A particle on a graph of eight sites and ten bonds with two leads

A particle hops with amplitude −1 along the bonds 1–2, 1–3, 2–4, 3–4, 3–5, 3–6, 4–7, 5–8, 6–7, 6–8, and along semi-infinite chains: one at site 1 and one at site 5. The graph's sites have energies ε, and the chains' sites 0. Is the bottom of the spectrum, E₀, a bound state below the band edge −2?
  (a) ε = (1, 0, 0, 0, 0, 0, 1, 1)
  (b) ε = (0, 0, 0, 0, 0, 0, 0, 0)
  (c) ε = (1, 0, 0, 0, 0, 1, 0, 0)
  (d) ε = (1, 0, 0, 1, 0, 1, 0, 1)

Bounds are rounded outwards (lower ones down, upper ones up). Percentages come from the rounded numbers as printed.

(a) No hopping is positive, so for any positive ψ, H minus the ratios Hψ/ψ is a sum of squares. The least ratio is therefore a lower bound, even if ψ is not normalizable. Let ψ change by a factor x with each step out along a chain, where the ratio is then −x − 1/x. With x = 1/2 and ψ = (15, 15, 30, 22, 20, 21, 12, 12), Hψ on the graph is
  15 − 15 − 30 − 15/2 = −75/2, −15 − 22 = −37, −15 − 22 − 20 − 21 = −78, −15 − 30 − 12 = −57, −30 − 12 − 10 = −52, −30 − 12 − 12 = −54, 12 − 22 − 21 = −31, 12 − 20 − 21 = −29
The least ratio is −13/5 there and −5/2 outside, so E₀ ≥ −13/5 = −2.6.

For an upper bound, take x = 1/2 and ψ = (3, 3, 7, 5, 5, 5, 3, 3). A chain at site i has the amplitudes ψᵢx, ψᵢx², …, which add ψᵢ²x²/(1 − x²) to the squared norm and −2ψᵢ²x/(1 − x²) to the energy. Over the chains Σψᵢ² = 34, so ⟨H⟩ = [−2(9 + 21 + 15 + 35 + 35 + 35 + 15 + 15 + 15 + 15) + 9 + 9 + 9 − 34·(4/3)]/[160 + 34·(1/3)] = −1315/514 ≤ −2.5583. As that is below −2, the particle binds.

Hence −2.6 ≤ E₀ ≤ −2.5583, a gap of 7.5% of the trial state's binding energy (2.5583 − 2 = 0.5583). Numerically (uncertified) E₀ ≈ −2.5636, so the lower bound has 87% of the slack.

(b) With x = 3/7 and ψ = (18, 14, 28, 21, 18, 21, 16, 14), Hψ is
  −14 − 28 − 54/7 = −348/7, −18 − 21 = −39, −18 − 21 − 18 − 21 = −78, −14 − 28 − 16 = −58, −28 − 14 − 54/7 = −348/7, −28 − 16 − 14 = −58, −21 − 21 = −42, −18 − 21 = −39
The least ratio is −39/14 there and −58/21 outside, so E₀ ≥ −39/14 ≥ −2.7858.

For an upper bound, take x = 3/7 and ψ = (5, 4, 8, 6, 5, 6, 4, 4). Over the chains Σψᵢ² = 50, so ⟨H⟩ = [−2(20 + 40 + 24 + 48 + 40 + 48 + 24 + 20 + 24 + 24) − 50·(21/20)]/[234 + 50·(9/40)] = −902/327 ≤ −2.7584. As that is below −2, the particle binds.

Hence −2.7858 ≤ E₀ ≤ −2.7584, a gap of 3.6% of the trial state's binding energy (2.7584 − 2 = 0.7584). Numerically E₀ ≈ −2.7604, so the lower bound has 93% of the slack.

(c) With x = 1/2 and ψ = (14, 14, 28, 22, 20, 16, 15, 14), Hψ is
  14 − 14 − 28 − 7 = −35, −14 − 22 = −36, −14 − 22 − 20 − 16 = −72, −14 − 28 − 15 = −57, −28 − 14 − 10 = −52, 16 − 28 − 15 − 14 = −41, −22 − 16 = −38, −20 − 16 = −36
The least ratio is −13/5 there and −5/2 outside, so E₀ ≥ −13/5 = −2.6.

For an upper bound, take x = 1/2 and ψ = (2, 2, 4, 3, 3, 2, 2, 2). Over the chains Σψᵢ² = 13, so ⟨H⟩ = [−2(4 + 8 + 6 + 12 + 12 + 8 + 6 + 6 + 4 + 4) + 4 + 4 − 13·(4/3)]/[54 + 13·(1/3)] = −2.56. As that is below −2, the particle binds.

Hence −2.6 ≤ E₀ ≤ −2.56, a gap of 7.1% of the trial state's binding energy (2.56 − 2 = 0.56). Numerically E₀ ≈ −2.5657, so the lower bound has 86% of the slack.

(d) With x = 4/7 and ψ = (14, 12, 26, 15, 20, 14, 12, 10), Hψ is
  14 − 12 − 26 − 8 = −32, −14 − 15 = −29, −14 − 15 − 20 − 14 = −63, 15 − 12 − 26 − 12 = −35, −26 − 10 − 80/7 = −332/7, 14 − 26 − 12 − 10 = −34, −15 − 14 = −29, 10 − 20 − 14 = −24
The least ratio is −17/7 there and −65/28 outside, so E₀ ≥ −17/7 ≥ −2.4286.

For an upper bound, take x = 1/2 and ψ = (4, 4, 8, 5, 6, 4, 4, 3). Over the chains Σψᵢ² = 52, so ⟨H⟩ = [−2(16 + 32 + 20 + 40 + 48 + 32 + 20 + 18 + 16 + 12) + 16 + 25 + 16 + 9 − 52·(4/3)]/[198 + 52·(1/3)] = −767/323 ≤ −2.3746. As that is below −2, the particle binds.

Hence −2.4286 ≤ E₀ ≤ −2.3746, a gap of 14% of the trial state's binding energy (2.3746 − 2 = 0.3746). Numerically E₀ ≈ −2.3821, so the lower bound has 86% of the slack.